Sums of squares for a spin-½ chain with XXZ, XZ and X terms

Each site n ∈ ℤ has a spin ½, with Pauli matrices Xₙ, Yₙ, Zₙ, and

H = Σₙ [−XₙXₙ₊₁Zₙ₊₂ − 1.5 XₙZₙ₊₁ + 1.5 Xₙ].

Bound the ground-state energy per site, e, by writing H as a constant plus squares.

Bounds are rounded outwards (lower ones down, upper ones up), but values after ≈ are rounded to the nearest. Gaps come from the printed numbers, unless stated otherwise.

Term by term, e ≥ −4. Anticommuting terms do better, with a term shared among its translates where that helps: (−1.5X₁Z₂ + 1.5X₂)² = 4.5 and (−(1/3)X₁X₂Z₃ − (1/3)X₂X₃Z₄ − (1/3)X₃X₄Z₅)² = 1/3, so e ≥ −√4.5 − √(1/3) ≥ −2.699.

A square A†A has a nonnegative mean, and a Pauli string's lies in [−1, 1]. Write ≃ for equality once summed over translates.
A = 10 + 6X₂ − 5iX₁Y₂ − 8X₁Z₂ − 4X₃Z₄ − 6X₂X₃Z₄ has A†A = 277 + 248X₂ − 100X₁Z₂ − 152X₃Z₄ − 168X₂X₃Z₄ + 4X₁Z₂X₃Z₄ ≃ 277 + 248X₁ − 252X₁Z₂ − 168X₁X₂Z₃ + 4X₁Z₂X₃Z₄.
The summand of H is then ≃ (1/168) A†A − 277/168 + (1/42) X₁ − (1/42) X₁Z₂X₃Z₄, so e ≥ −277/168 − 1/42 − 1/42 = −95/56 ≈ −1.6964.

A better choice:
B = 4 + 4X₁ − iY₁ − 3X₂Z₃ − 3X₁X₂Z₃ has B†B = 51 + 50X₁ + 8Z₁ − 48X₂Z₃ − 48X₁X₂Z₃ − 6Z₁X₂Z₃ ≃ 51 + 50X₁ + 8Z₁ − 48X₁Z₂ − 48X₁X₂Z₃ − 6Z₁X₂Z₃.
C = 9 + 2iY₁ + 6X₃ − 8X₂Z₃ − 2X₃Z₄ − 4X₁X₂Z₃ has C†C = 205 + 64X₁ + 108X₃ − 24Z₄ − 144X₂Z₃ − 36X₃Z₄ − 72X₁X₂Z₃ + 16Z₁X₂Z₃ ≃ 205 + 172X₁ − 24Z₁ − 180X₁Z₂ − 72X₁X₂Z₃ + 16Z₁X₂Z₃.
The summand of H is then ≃ (1/72) B†B + (1/216) C†C − 179/108 + (1/108) X₁ + (1/108) Z₁X₂Z₃, so e ≥ −179/108 − 1/108 − 1/108 = −181/108 ≈ −1.6759.

Matrix-product states of bond dimension χ give e ≤ −1.6218 (χ = 2), −1.6280 (χ = 4) and −1.6281 (χ = 8 to 32). From its unrounded means, the best has ⟨B†B⟩ = 0.81 and ⟨C†C⟩ = 6.25. With their weights these contribute 0.0113 + 0.0289 = 0.0402 to its excess of about 0.0478 over −181/108, and the leftover strings the rest. The best product state found has −1.5899, which puts the correlation energy at about 0.0382. Gaps to −1.6281 below are fractions of that.

A semidefinite program finds the best squares built from all strings, of limited length, in a window of sites, with leftover terms of H bounded by their size:

most factors | most sites spanned | window | strings | e ≥ | gap | time
1 | 1 | 4 | 13 | −3.057 | 37× | 0.01 s
1 | 1 | 12 | 37 | −3.051 | 37× | 0.02 s
2 | 2 | 4 | 40 | −1.715 | 227% | 0.03 s
2 | 2 | 10 | 112 | −1.702 | 193% | 0.3 s
2 | 3 | 6 | 100 | −1.6341 | 16% | 0.2 s
3 | 3 | 4 | 112 | −1.649 | 55% | 0.1 s
3 | 3 | 6 | 208 | −1.6341 | 16% | 2 s
2 | 3 | 10 | 184 | −1.6293 | 3.1% | 2 s

So −1.6293 ≤ e ≤ −1.6281. The lower bound comes from the row (2, 3, 10), by a separate certificate that is not printed. The row (2, 3, 6) falls from −1.6341 to −1.6343 when the squares may not use YₙXₙ₊₁ anywhere. Dropping ZₙXₙ₊₁, Zₙ, ZₙZₙ₊₂, YₙZₙ₊₂, Yₙ, Xₙ or YₙZₙ₊₁ alone widens its unrounded gap by under 3%. Other strings, which it uses no more than these, were not tested.

uncertified mean | best row's optimum | trial state
XₙXₙ₊₁Zₙ₊₂ | −0.326 | −0.332
XₙZₙ₊₁ | 0.473 | 0.469
Xₙ | −0.831 | −0.838
Zₙ | −0.474 | −0.472
ZₙXₙ₊₁Zₙ₊₂ | −0.351 | −0.343